Two-electron density-matrix bounds for triplet PtF₆, (12e, 10o)

The model geometry, chosen for the triplet, is Oh, with these bond lengths in Å: each Pt–F 1.85. H is the Coulomb Hamiltonian of 12 electrons in the 10 natural orbitals of a ³B₃g CASSCF/def2-SVP (core potential on Pt) solution, with 30 inner orbitals (8 ag, 1 b₁g, 1 b₂g, 2 b₃g, 6 b₁u, 6 b₂u, 6 b₃u) kept full. This finite model is defined by its integrals in double precision, and its lower bounds say nothing about the continuum.

Orbitals (D2h labels; main atomic weights; outer means beyond the valence shells):
1 (b₃g): Pt 5d
2 (b₁g): π(Pt–F2, Pt–F5); F2/F5 2p 61%, Pt 5d 36%
3 (b₂g): π(Pt–F1, Pt–F4); F1/F4 2p 61%, Pt 5d 36%
4 (ag): σ(Pt–F); F1/F2/F4/F5 2p 54%, Pt 5d 36%
5 (ag): σ(Pt–F); F1/F2/F4/F5 2p 55%, Pt 5d 42%
6 (b₁g): π*(Pt–F); Pt 5d 58%, F2/F5 2p 30%
7 (b₂g): π*(Pt–F); Pt 5d 58%, F1/F4 2p 30%
8 (ag): σ*(Pt–F); Pt 5d 48%, F1/F2/F4/F5 2p 44%
9 (ag): σ*(Pt–F3, Pt–F6); Pt 5d 42%, F3/F6 2p 22%, F1/F2/F4/F5 2p 20%
10 (ag): partly outer Pt s

The determinant Φ with occupations |2222211000⟩ and unpaired spins up lies at −714.1420 hartree. E is H's lowest triplet eigenvalue, in millihartree (mEh) from there, and −E will be called the correlation energy. How closely does each positivity condition bound E, and what does it forbid?

Energy bounds are rounded outwards (lower ones down, upper ones up). The gaps and percentages that follow come from the printed numbers, and are rounded down where marked ≥.

⟨H⟩ is linear in the one- and two-electron density matrices (the moments), so its minimum under conditions that every state obeys is a lower bound, here certified in interval arithmetic. The minimizing moments are called the optimum. With annihilators a, occupations n = a†a and their total N, ⟨B†B⟩ ≥ 0 for any linear combination B of monomials aa (D), a†a† (Q) or a†a (G). For aaa (T1) or a†aa (T2), the three-electron terms cancel in ⟨B†B + BB†⟩ ≥ 0. With S_z = S = 1, the sum rules are ⟨X(N↑ − 7)⟩ = ⟨X(N↓ − 5)⟩ = ⟨XS₊⟩ = 0 for X = 1 or a†a. They fix 21 ↑↑, 35 ↑↓ and 10 ↓↓ electron pairs, and 3, 15 and 10 hole pairs. The 1,968 distinct moments fill blocks of these sizes.
operators | Ag | B₁g | B₂g | B₃g
D, Q, ΔS_z = 0 | 34 | 24 | 24 | 18
D, Q, ΔS_z = ±1 | 12 | 12 | 12 | 9
G, ΔS_z = 0 | 68 | 48 | 48 | 36
G, ΔS_z = ±1 | 34 | 24 | 24 | 18
T1, ΔS_z = ±1/2 | 117 | 114 | 114 | 105
T1, ΔS_z = ±3/2 | 24 | 32 | 32 | 32
T2, ΔS_z = ±1/2 | 401 | 362 | 362 | 325
T2, ΔS_z = ±3/2 | 117 | 114 | 114 | 105

H couples Φ by V = 110 mEh to a function with occupations |2122121100⟩ that lies Δ = 903 above it, so those two alone reach about Δ/2 − √(V² + Δ²/4) = −13. Full CI (5,196 ³B₃g functions) gives a state Ψ with the leading weights |2222211000⟩ 0.936, |2122121100⟩ 0.0075, |2212112100⟩ 0.0075, |2221111110⟩ 0.0075, |2121221010⟩ 0.0062, |2211212010⟩ 0.0062 and occupations 1.994, 1.978, 1.978, 1.964, 1.957, 1.021, 1.021, 0.047, 0.036, 0.002. Ψ proves E ≤ −77.182 and is numerically exact, so a lower bound's gap to that is its own slack. Among cheaper upper bounds, CISD (204 functions) gives −72.2, CISDT (1,096 functions) gives −74.1 and CISDTQ (2,922 functions) gives −76.90, with excitations counted by orbital occupations.

In the ladder, Pauli caps each spin orbital at one electron. An eigenvalue is the least value of a condition's mean square over B with coefficients of norm 1, and the last column has those below −10⁻⁵ of the next two conditions, at each optimum.
conditions | E ≥ | gap | gap over −E | seconds | eigenvalues
D | −5767 | 5689.818 | 7372% | 2.3 | Q −4.1, G −26
D+Pauli | −5066 | 4988.818 | 6464% | 1.8 | Q −1.0, G −9.2
DQ | −438 | 360.818 | 467% | 2.2 | G −1.2, T1 −0.27
DG | −94.60 | 17.418 | 23% | 2.9 | Q −0.029, T1 −0.029
DQG | −86.12 | 8.938 | 12% | 3.3 | T1 −0.0064, T2 −0.013
DQG+T1 | −82.34 | 5.158 | 6.7% | 6.2 | T2 −0.0039
DQG+T2 | −77.731 | 0.549 | 0.71% | 49 | –
DQG+T1+T2 | −77.731 | 0.549 | 0.71% | 56 | –

D alone lets orbital 5 [σ(Pt–F)] hold 5.13 electrons, and Pauli closes 12% of the D gap.

The D+Pauli optimum violates Q, for example on orbitals 2 [π(Pt–F2, Pt–F5)] and 3 [π(Pt–F1, Pt–F4)]. For B = a†₂↑a†₃↑, B†B = (1−n₂↑)(1−n₃↑) = 1 − n₂↑ − n₃↑ + n₂↑n₃↑ has the rounded mean 0.000 in Ψ, but −1.000 in that optimum. In all, Q closes 93% of the D+Pauli gap. Imposing this inequality alone gains next to nothing. All of Q on these 2 orbitals gives E ≥ −5000, or 1.4% of the gain from Q.

The DQ optimum violates G, for example on orbitals 1 [Pt 5d] and 10 [partly outer Pt s]. For B = a†₁↓a₁₀↓, B†B = (1−n₁↓)n₁₀↓ = n₁₀↓ − n₁↓n₁₀↓ has the rounded mean 0.000 in Ψ, but −0.221 in that optimum. In all, G closes 98% of the DQ gap. Imposing this inequality alone gives E ≥ −434, or 1.1% of the gain from G. All of G on these 2 orbitals gives E ≥ −431, or 2.0% of that gain.

The DG optimum violates Q, for example on orbitals 6, 7 [π*(Pt–F)]. For B = a†₆↑a†₇↑, B†B = (1−n₆↑)(1−n₇↑) = 1 − n₆↑ − n₇↑ + n₆↑n₇↑ has the rounded mean 0.000 in Ψ, but −0.009 in that optimum. In all, Q closes 49% of the DG gap. Imposing this inequality alone gives E ≥ −94.42, or 2.1% of the gain from Q. All of Q on these 2 orbitals gives E ≥ −94.42, or 2.1% of that gain.

The DQG optimum violates T1, for example on orbitals 4, 5 [σ(Pt–F)] and 8 [σ*(Pt–F)]. For B = a₈↓a₅↓a₄↓ (braces are anticommutators), {B†, B} = n₄↓n₅↓n₈↓ + (1−n₄↓)(1−n₅↓)(1−n₈↓) = 1 − n₄↓ − n₅↓ − n₈↓ + n₄↓n₅↓ + n₄↓n₈↓ + n₅↓n₈↓ has the mean 0.0007 in Ψ, but −0.0020 in that optimum. In all, T1 closes 42% of the DQG gap. Imposing this inequality alone gives E ≥ −86.10, or 0.5% of the gain from T1. All of T1 on these 3 orbitals gives E ≥ −86.10, or 0.5% of that gain.

The DQG optimum violates T2, for example on orbitals 1 [Pt 5d], 9 [σ*(Pt–F3, Pt–F6)] and 10 [partly outer Pt s]. Take B₁ = a†₁↑a₁₀↑a₉↓ and B₂ = a†₉↑a₁₀↑a₁↓.
rounded mean of | Ψ | DQG
{B₁†, B₁} = (1−n₁↑)n₉↓n₁₀↑ + n₁↑(1−n₉↓)(1−n₁₀↑) = n₁↑ − n₁↑n₉↓ − n₁↑n₁₀↑ + n₉↓n₁₀↑ | 0.9818 | 0.9785
{B₂†, B₂} = n₁↓(1−n₉↑)n₁₀↑ + (1−n₁↓)n₉↑(1−n₁₀↑) | 0.0021 | 0.0024
{B₁†, B₂} = −[n₁₀↑ + (1−n₁₀↑)]a†₉↑a†₉↓a₁↓a₁↑ = −a†₉↑a†₉↓a₁↓a₁↑ | 0.0322 | 0.0584
In the last column the cross term's size exceeds the Cauchy–Schwarz limit √(0.9785×0.0024) = 0.0485. For B = B₁ − 13B₂, ⟨B†B + BB†⟩ = 0.9785 + 169×0.0024 − 26×0.0584 = −0.1343, against 0.4995 in Ψ. In all, T2 closes 94% of the DQG gap. Imposing this 2×2 block alone gains next to nothing. All of T2 on these 3 orbitals gives E ≥ −86.07, or 0.6% of the gain from T2.

The DQG+T1 optimum violates T2, for example on orbitals 4, 5 [σ(Pt–F)], 8 [σ*(Pt–F)] and 9 [σ*(Pt–F3, Pt–F6)]. Take B₁ = a†₉↑a₈↓a₄↓, B₂ = a†₉↑a₉↓a₅↓ and B₃ = a†₈↑a₉↓a₄↓.
rounded mean of | Ψ | DQG+T1
{B₁†, B₁} = n₄↓n₈↓(1−n₉↑) + (1−n₄↓)(1−n₈↓)n₉↑ = n₉↑ + n₄↓n₈↓ − n₄↓n₉↑ − n₈↓n₉↑ | 0.01670 | 0.01860
{B₂†, B₂} = n₅↓(1−n₉↑)n₉↓ + (1−n₅↓)n₉↑(1−n₉↓) | 0.01143 | 0.00977
{B₃†, B₃} = n₄↓(1−n₈↑)n₉↓ + (1−n₄↓)n₈↑(1−n₉↓) | 0.00443 | 0.00183
{B₁†, B₂} = [(1−n₉↑) + n₉↑]a†₄↓a†₈↓a₉↓a₅↓ = a†₄↓a†₈↓a₉↓a₅↓ | 0.01272 | 0.01360
{B₁†, B₃} = −[n₄↓ + (1−n₄↓)]a†₈↑a†₈↓a₉↓a₉↑ = −a†₈↑a†₈↓a₉↓a₉↑ | −0.00411 | −0.00353
{B₂†, B₃} = −[n₉↓ + (1−n₉↓)]a†₅↓a†₈↑a₉↑a₄↓ = −a†₅↓a†₈↑a₉↑a₄↓ | −0.00289 | −0.00162
For B = B₁ − B₂ + B₃, the last column gives ⟨B†B + BB†⟩ = 0.01860 + 0.00977 + 0.00183 − 2×0.01360 − 2×0.00353 + 2×0.00162 = −0.00082, against 0.00468 in Ψ. In all, T2 closes 89% of the DQG+T1 gap. Imposing this 3×3 block alone gains next to nothing. All of T2 on these 4 orbitals gives E ≥ −82.24, or 2.2% of the gain from T2.

The optima's moments, here and above, are uncertified. In this selection, n with no arrow counts both spins, and S is an orbital's spin.
rounded mean of | Ψ | DQG+T1+T2 | DQG+T1 | DQG | DQ
n₁ | 1.994 | 1.994 | 1.983 | 1.981 | 1.845
n₂, n₃ | 1.978 | 1.978 | 1.976 | 1.975 | 1.818
n₄ | 1.964 | 1.963 | 1.961 | 1.960 | 1.810
n₅ | 1.957 | 1.956 | 1.954 | 1.953 | 1.777
n₆, n₇ | 1.021 | 1.022 | 1.025 | 1.025 | 1.052
n₈ | 0.047 | 0.049 | 0.056 | 0.056 | 0.284
n₉ | 0.036 | 0.037 | 0.041 | 0.044 | 0.369
n₁₀ | 0.002 | 0.002 | 0.004 | 0.006 | 0.177
a†₈↑a†₈↓a₅↓a₅↑ | −0.076 | −0.078 | −0.091 | −0.097 | −0.303
a†₉↑a†₉↓a₄↓a₄↑ | −0.056 | −0.057 | −0.068 | −0.072 | −0.272
a†₉↑a†₉↓a₁↓a₁↑ | −0.032 | −0.033 | −0.043 | −0.058 | −0.085
S₆·S₇ | 0.240 | 0.239 | 0.237 | 0.238 | 0.040
S₅·S₈ | −0.014 | −0.013 | −0.012 | −0.011 | −0.001

So −77.731 ≤ E ≤ −77.182. CISD provably holds at least 72.2/86.12 ≥ 83.8% of the correlation energy by DQG, and 72.2/77.731 ≥ 92.8% by DQG+T1+T2.